A donor in a parabolic well and a perpendicular magnetic field

The confinement has ω_z = 4, and B = 0.2 lies along z. In effective atomic units and without spin, H = ½(p + A)² + 8z² − 1/r, with A = (−0.1y, 0.1x, 0). Enclose E, the lowest level with L_z = m = −3 and odd parity under z → −z, in the 3D continuum.

Bounds, including intermediate ones, are rounded outwards (lower ones down, upper ones up). Gaps and percentages come from the printed numbers.

In this sector H = H₀ − 1/r with H₀ = ½p² + 0.005ρ² + 8z² − 0.3, where ρ² = x² + y². Its transverse frequency is 0.1. Its spectrum in the sector starts at E₀ = 4·0.1 + 1.5·4 − 0.3 = 6.1.

Dropping the harmonic terms leaves the Coulomb level n = 5, so E ≥ −1/50 − 0.3. By the diamagnetic inequality in the half-space z > 0, 0.095(p + A)² − 1/r ≥ −0.125/0.19. The rest of H is at least 5.4809, so E ≥ 4.8230. The tangent 0.005ρ² ≥ 0.2828 − 4/ρ² turns |m| = 3 into 1 and n into 3, so dropping the well in z, E ≥ −0.0728. Giving 0.0385p² to the attraction puts its level n = 5 at −0.02/0.077. Then H₀ − 0.0385p² starts at 6.4·√0.923 − 0.3 ≥ 5.8486. Together, E ≥ 5.5888. From above, the trial function r⁴ e^(−λr) with nℓ = 5g has ⟨H⟩ = 0.5λ² − 0.2λ − 0.3 + 72.12/λ², and λ = 3.5 gives E ≤ 11.0124.

To prove E ≥ ε, show that H − ε has no negative eigenvalue. For a share t of the kinetic energy, write H − ε = [t(p² + λ²)/2 − 1/r] + W. The bracket is diagonal in the Sturmians, which are Coulomb functions with the common exponent λ and ⟨1/r⟩ = 1. Its entries are tλn − 1, with n = radial nodes + ℓ + 1, so only the first few are negative. If W ≥ 0, then W ≥ WP(PWP)⁻¹PW for any projector P (Aronszajn), and with P on a few Sturmians that leaves a finite matrix. For one function φ, with w = ⟨s, Wφ⟩ on each Sturmian s, the determinant changes sign, so that one negative eigenvalue is lifted, if ⟨φ, Wφ⟩ + Σw²/(tλn − 1) < 0. Sturmians left out of a table have w = 0.

Take t = 0.05, λ = 3.5 and ε = 5.63. Then H₀ − 0.025p² starts at 6.4·√0.95 − 0.3 ≥ 5.9379. That is at least ε + tλ²/2 = 5.93625, so W ≥ 0. For the single Sturmian φ with nℓ = 5g,
  Wφ = [16.625/r − 12.055 + 0.005ρ² + 8z²]φ.
The table has each operator's element between s and φ at λ = 1. By scaling, w is their sum with the weights −12.055/3.5 ≈ −3.4443, 0.005/3.5³ ≈ 1.1662e-4 and 8/3.5³ ≈ 0.18659, plus 16.625 for s = φ.
s (nℓ) | overlap | ρ² | z² | w | tλn − 1 | w²/(tλn − 1)
5g | 5 | 120 | 45 | 7.814 | −0.125 | −488.5
6g | −√10/2 | −36√10 | −27√10/2 | −2.533 | 0.05 | 128.3
7g | 0 | 72√55/11 | 27√55/11 | 3.402 | 0.225 | 51.44
7i | 0 | −42√110/11 | 42√110/11 | 7.467 | 0.225 | 247.8
8g | 0 | −12√55/11 | −9√55/22 | −0.5670 | 0.4 | 0.8037
8i | 0 | 6√385/11 | −6√385/11 | −1.996 | 0.4 | 9.960
The last column and ⟨φ, Wφ⟩ = 7.814 add up to −42 < 0. That lifts the bracket's only negative entry, so E ≥ 5.63.

Now P takes all Sturmians with n ≤ N. The upper bound is Rayleigh–Ritz's in the same shells, with its own λ, and both are checked in interval arithmetic.
N | functions | λ | t | lower | upper | gap/binding | seconds, given λ
5 | 1 | 3.5 | 0.05 | 5.63 | 11.1 | 30 | 0.009
6 | 2 | 3 | 0.055 | 5.67 | 10.7 | 27 | 0.01
7 | 4 | 4 | 0.035 | 5.70 | 8.7 | 16 | 0.01
9 | 9 | 4 | 0.031 | 5.75 | 7.7 | 11 | 0.01
11 | 16 | 4 | 0.029 | 5.77 | 7.1 | 7.2 | 0.01
14 | 30 | 4 | 0.026 | 5.80 | 6.74 | 5.1 | 0.01
18 | 56 | 4 | 0.023 | 5.841 | 6.37 | 2.9 | 0.02
24 | 110 | 5 | 0.015 | 5.864 | 6.11 | 1.3 | 0.03
32 | 210 | 5 | 0.013 | 5.895 | 5.976 | 0.44 | 0.07
44 | 420 | 6 | 0.0089 | 5.9098 | 5.9226 | 0.069 | 0.2
55 | 676 | 6 | 0.00878 | 5.9135 | 5.9151 | 0.0087 | 2
The binding energy obeys 0.1849 ≤ E₀ − E ≤ 0.1865, and relative gaps use its lower end. The earlier lower bounds fall short of the best upper one by 3370% (free atom), 591% (diamagnetic inequality), 3240% (tangent), 176% (shared kinetic energy) and 154% (one-function projection).

Keeping only the lowest angular momenta, at N = 32 and the same λ, with t searched afresh:
max ℓ | its weight in ψ at N = 55 (uncertified) | lower | upper
4 | 0.0748 | 5.61 | 10.6
6 | 0.1261 | 5.69 | 8.6
8 | 0.1488 | 5.73 | 7.6
10 | 0.1468 | 5.76 | 7.1
12 | 0.1295 | 5.80 | 6.74

The best Ritz function's moments (uncertified), with the first trial's in brackets, are ⟨1/r⟩ ≈ 0.199 (0.700), ⟨ρ²⟩ ≈ 31.2 (1.96) and ⟨z²⟩ ≈ 0.375 (0.735).

Other levels, bounded the same way:
sector | level | lower | upper | level − E ≥ | ≤
m = 0, even in z | 1 | 1.04229 | 1.04236 | −4.87281 | −4.87114
m = 0, odd in z | 1 | 5.36819 | 5.36820 | −0.54691 | −0.54530
m = −1, even in z | 1 | 1.73848 | 1.73856 | −4.17662 | −4.17494